Freezing one spin at a time: a lower bound for an acyclic C₁₄H₁₆ dianion in the Hubbard model

The neutral parent is C₁₄H₁₆, with the SMILES [CH2]C(=C)C=CC(=C)C(=C)C=CC([CH2])=C. Its 14 carbons, numbered in that order, have one π orbital each, and the 13 bonds are 1–2–3, 4–5–6–7, 8–9, 10–11–12–13, 2–4, 6–8, 8–10 and 12–14. The Hamiltonian is H = −t Σ hᵢⱼ + U Σ nᵢ↑nᵢ↓, where hᵢⱼ = Σσ (c†ᵢσ cⱼσ + h.c.) hops along a bond. Here t = 1 and U = 2, so energies are in units of t.

We bound E₀, the lowest energy of this finite lattice model with 16 π electrons, from below using only 14×14 matrices.

Bounds are rounded outwards (lower ones down, upper ones up), unless marked “about”. Gaps and percentages come from the printed numbers.

The Hückel levels are ±2.1634, ±1.8885, ±1.7079, ±1.1442, ±0.5876, ±0.4263 and 0 (twice), so 16 free electrons close a shell below a gap of 0.4263. Minimizing the one-body part and the interaction separately gives about −11.84. From above, the best determinant found, which breaks spin symmetry with |n↑ − n↓| up to 0.72, gives −6.705 and a matrix-product state of bond dimension 200 gives E₀ ≤ −7.430, a correlation energy of 0.725.

Every multiplet has a state with eight electrons of each spin. Write H = H↑ + H↓, where H↑ has the up spins' one-body terms and half of the interaction. The down electrons don't move in H↑ (a Falicov–Kimball model), so its minimum is found by freezing them on eight atoms, raising those by 1, and filling the lowest eight levels. H↓ has the same minimum. There are 3,003 patterns, in 827 symmetry classes, and all were bounded in interval arithmetic in 0.08 s. These are the lowest eight and the highest two. A bond is cut if just one of its ends holds a frozen electron.

frozen on | equivalent patterns | bonds cut | moving electrons there | energy ≥
{2, 5, 6, 7, 8, 9, 10, 12} | 1 | 8 | 3.11 | −4.4030
{2, 4, 5, 6, 8, 9, 10, 12} | 2 | 7 | 3.11 | −4.3989
{2, 4, 5, 6, 7, 9, 10, 12} | 2 | 9 | 3.18 | −4.3592
{2, 4, 5, 7, 8, 10, 11, 12} | 2 | 8 | 3.18 | −4.3530
{2, 4, 5, 7, 8, 9, 10, 12} | 2 | 9 | 3.19 | −4.3524
{2, 4, 5, 6, 7, 8, 11, 12} | 2 | 7 | 3.21 | −4.3326
{2, 4, 5, 6, 7, 8, 10, 12} | 2 | 7 | 3.20 | −4.3260
{2, 4, 5, 6, 8, 10, 11, 12} | 1 | 6 | 3.22 | −4.3177
{1, 2, 3, 7, 9, 12, 13, 14} | 1 | 4 | not unique | −3.1935
{1, 3, 6, 7, 8, 9, 13, 14} | 1 | 6 | not unique | −3.1911

With {2, 5, 6, 7, 8, 9, 10, 12} frozen, the filled levels are −1.496, −1.435, −1, −0.537, −0.220, 0 (twice) and 0.284, and the next is 1.220. Before rounding, the filled levels add up to the table's first energy, so E₀ ≥ 2×(−4.4030) = −8.8060. That closes 69% of the distance from −11.84 to the upper bound and leaves 190% of the correlation energy.

Nothing yet makes the frozen and the moving electrons share one density, as the two spins do at Sᶻ = 0 in any multiplet. Adding Σ wᵢ(nᵢ↑ − nᵢ↓) to H↑ and subtracting it from H↓ leaves H unchanged, and keeps the halves mirror images. A moving electron now pays wᵢ and a frozen one −wᵢ. The table gives mean densities per spin and atom for the pattern above, each rounded on its own, and tuned values of w, with w₁ = 0.

equivalent atoms | frozen | moving | trial state | w
1, 3, 13, 14 | 0 | 0.86 | 0.61 | 0
2, 12 | 1 | 0.35 | 0.55 | −0.2
4, 11 | 0 | 0.73 | 0.55 | −0.15
5, 10 | 1 | 0.32 | 0.55 | −0.16
6, 8 | 1 | 0.51 | 0.55 | −0.19
7, 9 | 1 | 0.38 | 0.58 | −0.08

lowest patterns now | bonds cut | filled levels' sum ≥ | Σw over the pattern | energy ≥
{1, 4, 5, 7, 8, 9, 11, 13} | 9 | −4.7848 | −0.81 | −3.9748
{1, 3, 4, 5, 6, 7, 8, 12} | 8 | −4.9443 | −0.97 | −3.9743
{1, 4, 6, 7, 8, 9, 11, 13} | 8 | −4.8140 | −0.84 | −3.9740
{1, 2, 5, 7, 8, 9, 11, 13} | 10 | −4.8329 | −0.86 | −3.9729
{1, 3, 4, 5, 7, 8, 12, 13} | 10 | −4.7493 | −0.78 | −3.9693
{1, 2, 3, 4, 5, 7, 8, 12} | 8 | −4.9492 | −0.98 | −3.9692

So E₀ ≥ 2×(−3.9748) = −7.9496, and the gap shrinks by 62%, to 72% of the correlation energy. For other U and electron numbers N the same steps give:

U | N | a lowest pattern at w = 0 | bonds cut | E₀ ≥ | with tuned w | E₀ ≤ (determinant)
−4 | 16 | {1, 3, 4, 6, 8, 11, 13, 14} | 12 | −40.320 | −40.105 | −37.719
0.5 | 16 | {2, 5, 6, 7, 8, 9, 10, 12} | 8 | −13.903 | −13.570 | −13.467
4 | 16 | {2, 4, 5, 6, 8, 9, 10, 12} | 7 | −3.095 | −2.064 | 0.368
8 | 16 | {2, 4, 5, 6, 8, 9, 10, 12} | 7 | 6.593 | 7.695 | 10.756
16 | 16 | {2, 4, 5, 6, 8, 9, 10, 12} | 7 | 23.825 | 24.520 | 27.624
2 | 14 | {1, 3, 4, 6, 9, 10, 12} | 13 | −11.262 | −11.262 | −9.701
2 | 18 | {1, 2, 4, 5, 6, 8, 10, 11, 12} | 5 | −5.363 | −4.279 | −3.319